Is there a bond in the 7hφu state of He₂³⁺?

An electron in ℝ³ has H = −½Δ − 2/r_A − 2/r_B in atomic units, with A and B fixed R apart. In ξ = (r_A+r_B)/R and η = (r_B−r_A)/R, the level that becomes 7h in the united atom, 7hφu, has axial angular momentum m = 3, one node in ξ and 2 nodes in η. With its energy E(R), does W = E + 4/R have a well, or dip under its limit at infinite R?

Bounds are rounded outwards (lower ones down, upper ones up), with distances after "good to" rounded up. The percentage and the limit on t come from the printed numbers, and are rounded down.

At large R, 7hφu becomes the symmetric pair of n = 6 parabolic states with n₁ = 1, n₂ = 1, at −1/18. There W ≈ −1/18 + 2/R + 315/R³ (uncertified), which repels at long range through the charges 2 and 1 of the fragments.

With E = −2p²/R², 2r_Ar_B(H−E) is the sum of X = −∂(ξ²−1)∂ + 9/(ξ²−1) + p²(ξ²−1) − 4Rξ on ξ > 1 and Y = −∂(1−η²)∂ + 9/(1−η²) + p²(1−η²) on |η| < 1. X's second eigenvalue α and Y's third β grow with p and cancel at the level, so 7hφu lies above a trial energy exactly when α + β > 0 there. On Laguerre and Legendre series, X and Y are diagonal plus a sum of squares. Dropping the squares beyond a cut gives exact floors under α and β, and zeroing the coefficients beyond it gives ceilings. At R = 37, cuts at N Laguerre and L Legendre terms of the right parity give:
N | L | W ≥ | W ≤ | above −1/18?
3 | 3 | −0.0112 | −0.0006 | yes
4 | 4 | −0.0047 | −0.0020 | yes
4 | 5 | −0.0023 | −0.0020 | yes

By the virial theorem the product RE falls as R grows, with slope −⟨−½Δ⟩. So a floor under E at R keeps W ≥ −1/18 inwards as far as (RE + 4)/(−1/18). From R = 250:
E(250) ≥ −0.0636, so RW ≥ 250×(−0.0636) + 4 = −11.9, good to 215.
E(215) ≥ −0.0649, so RW ≥ 215×(−0.0649) + 4 = −9.9535, good to 180.
E(180) ≥ −0.0667, so RW ≥ 180×(−0.0667) + 4 = −8.006, good to 145.
E(145) ≥ −0.0693, so RW ≥ 145×(−0.0693) + 4 = −6.0485, good to 109.
E(109) ≥ −0.0738, so RW ≥ 109×(−0.0738) + 4 = −4.0442, good to 73.
E(73) ≥ −0.0826, so RW ≥ 73×(−0.0826) + 4 = −2.0298, good to 37.
E(37) ≥ −0.111, so RW ≥ 37×(−0.111) + 4 = −0.107, good to 2.
E(2) ≥ −0.164, so RW ≥ 2×(−0.164) + 4 = 3.672, which isn't negative.
These 8 steps (0.1 s) prove W ≥ −1/18 for all R ≤ 250. They exclude neither a well above −1/18 nor one beyond 250. The 2/R alone would allow steps of 2/(1/18) ≈ 36; the first is 35, and the shortest but the last 35.

At R = 37, E ≤ −0.11022 lies at least 0.0546 under −1/18, which is at least 50.5% of the repulsion 4/37. Multiplying both charges by t and dividing R by t multiplies E by t² and the repulsion by t³, so 7hφu would dip under its limit for t < 0.505.